A static Holstein distortion of the extended Hubbard model on the chain of corner-sharing tetrahedra at n = 1

Spin-½ electrons move on an infinite one-dimensional lattice with sites A, B, C, D, E and F in each cell. Each cell's bonds, with the far end's cell offset in brackets, are of three types:
  α: A–B, A–C, B–D, C–D, D–E, D–F, E–A(1), F–A(1)
  β: A–D, D–A(1)
  γ: B–C, E–F
Coordination numbers are 6 for A and D, and 3 for B, C, E and F.

  H = Σ_bonds [−t T_ij + V q_i q_j] + Σ_sites (U/2) q_i²,

with T_ij = Σ_σ (c†_iσ c_jσ + h.c.) and q_i = n_i − 1. Here t = 1, V = 1.5 and U = 6. There is n = 1 electron per site, and e is the ground-state energy per site. A static distortion adds u n_i to H on B and C, and subtracts it on E and F, at an elastic cost Ku² per site, with |u| ≤ 4. For which K does the minimum of Φ = e(u) + Ku² provably lie at u ≠ 0, and where?

Bounds on e, Φ and |u| are rounded outwards (lower ones down, upper ones up), and the limits on K down. Gaps come from the printed numbers.

Lower bounds come from Anderson's argument. In a symmetry-averaged state equivalent terms have equal means, so one cell of H − μ Σ q_i has the same mean as any cluster operator h with the same total coefficient for each type of term. That mean is at least the lowest level of h over all particle numbers, or the sum of these if several clusters share h. The equivalent sites are A ~ D and B ~ C ~ E ~ F. At u ≠ 0 only the symmetries that keep the distortion count, so some types split. The coefficients are optimized on the sites A0 B0 C0 D0 (I) and D0 E0 F0 A1 (II), and then on A0 B0 C0 D0 E0 F0 A1 B1, there with T_ij and S_i·S_j allowed on further pairs (S_i the spin at i), in 14 s a point. Sites are named by position, so B1 is site B of cell 1. Upper bounds are from matrix-product states of bond dimension up to 56. The gap between the two is given relative to the energy 0.626 that the undistorted trial state gains over uncorrelated sites, filled at random so as to minimize just the on-site terms. At u = 0 these have energy 0.

At u = 0, with sites numbered from 1 as listed, the coefficients on four sites, at μ = −0.79, round to
  h on I = −4(T_12 + T_13 + T_24 + T_34)/4 − T_14 − T_23 + 3(q_1² + q_4²)/2 + 6(q_2² + q_3²)/2 + 6(q_1 q_2 + q_1 q_3 + q_2 q_4 + q_3 q_4)/4 + 1.5 q_1 q_4 + 1.5 q_2 q_3 + 0.79(q_1 + q_4)/2 + 1.58(q_2 + q_3)/2.
  h on II = −4(T_12 + T_13 + T_24 + T_34)/4 − T_14 − T_23 + 3(q_1² + q_4²)/2 + 6(q_2² + q_3²)/2 + 6(q_1 q_2 + q_1 q_3 + q_2 q_4 + q_3 q_4)/4 + 1.5 q_1 q_4 + 1.5 q_2 q_3 + 0.79(q_1 + q_4)/2 + 1.58(q_2 + q_3)/2.
With 0, 1, 2, … electrons the lowest levels are about 15.63, 6.40, −0.67, −2.534, −2.536, −0.37, 4.02, 11.08, 20.37 on I; 15.63, 6.40, −0.67, −2.534, −2.536, −0.37, 4.02, 11.08, 20.37 on II. The proved minima give e ≥ [−2.5361 − 2.5361]/6 ≥ −0.846.

At u = 2, the coefficients on four sites, at μ = 1.1, round to
  h on I = −4(T_12 + T_13 + T_24 + T_34)/4 − T_14 − T_23 + 2.76(q_1² + q_4²)/2 + 6(q_2² + q_3²)/2 + 6(q_1 q_2 + q_1 q_3 + q_2 q_4 + q_3 q_4)/4 + 1.5 q_1 q_4 + 1.5 q_2 q_3 + 1.8(q_2 + q_3)/2 + 0.61(q_1 + q_4)/2.
  h on II = −4(T_12 + T_13 + T_24 + T_34)/4 − T_23 − T_14 + 3.24(q_1² + q_4²)/2 + 6(q_2² + q_3²)/2 + 6(q_1 q_2 + q_1 q_3 + q_2 q_4 + q_3 q_4)/4 + 1.5 q_2 q_3 + 1.5 q_1 q_4 − 6.2(q_2 + q_3)/2 − 2.81(q_1 + q_4)/2.
The levels are about 15.35, 6.20, −0.82, −2.598, −2.598, −0.49, 3.69, 10.77, 20.17 on I; 27.25, 14.66, 4.52, −0.65, −2.952, −2.949, −0.55, 3.51, 9.23 on II. The proved minima give e ≥ [−2.5981 − 2.9524]/6 ≥ −0.926.

The table's other lower bounds, including all those on 8 sites, come from separate certificates that are not shown. Unless stated otherwise, what follows uses the better lower bound in each row.
u | lower bound, 4 sites | lower bound, 8 sites | upper bound | gap
0 | −0.846 | −0.673 | −0.626 | 7.5%
0.25 | −0.847 | −0.675 | – | –
0.5 | −0.851 | −0.681 | −0.631 | 8.0%
1 | −0.867 | −0.702 | −0.654 | 7.7%
1.5 | −0.894 | −0.744 | −0.696 | 7.7%
2 | −0.926 | −0.804 | −0.762 | 6.7%
2.5 | −0.969 | −0.882 | −0.847 | 5.6%
3 | −1.104 | −0.988 | −0.954 | 5.4%
4 | −1.437 | −1.292 | – | –

The lattice distorts if some trial state has Φ below the lower bound at u = 0:
  u = 0.5: −0.631 is too high
  u = 1: −0.654 is too high
  u = 1.5: (−0.673 + 0.696)/1.5² proves it for K < 0.010
  u = 2: (−0.673 + 0.762)/2² proves it for K < 0.022
  u = 2.5: (−0.673 + 0.847)/2.5² proves it for K < 0.027
  u = 3: (−0.673 + 0.954)/3² proves it for K < 0.031
So u ≠ 0 for every K < 0.031. The bound from four sites would reach K < 0.012. If the trial energy at u = 0 were exact, the limit would be 0.036.

A symmetry reverses u, and e is concave in u since H is linear in it. So between grid points e lies above the chords of the lower bounds. At K = 0.025 the best trial state has Φ ≤ −0.954 + 0.025 × 3² ≤ −0.729.
range of u | slope of the chord | Φ is at least | verdict
0 to 0.25 | −0.008 | −0.674 | excluded
0.25 to 0.5 | −0.024 | −0.675 | excluded
0.5 to 1 | −0.042 | −0.678 | excluded
1 to 1.5 | −0.084 | −0.688 | excluded
1.5 to 2 | −0.12 | −0.704 | excluded
2 to 2.5 | −0.156 | −0.726 | excluded
2.5 to 3 | −0.212 | −0.763 | possible
3 to 4 | −0.304 | −0.892 | possible
Solving for the crossings, and rounding outwards, leaves 2.53 ≤ |u| ≤ 4.

At K = 0.017, u = 3 gives Φ ≤ −0.801, which leaves 2.7 ≤ |u| ≤ 4. At K = 0.05, u = 0 gives Φ ≤ −0.626, which leaves |u| ≤ 1.65. At K = 0.2, u = 0 gives Φ ≤ −0.626, which leaves |u| ≤ 0.54.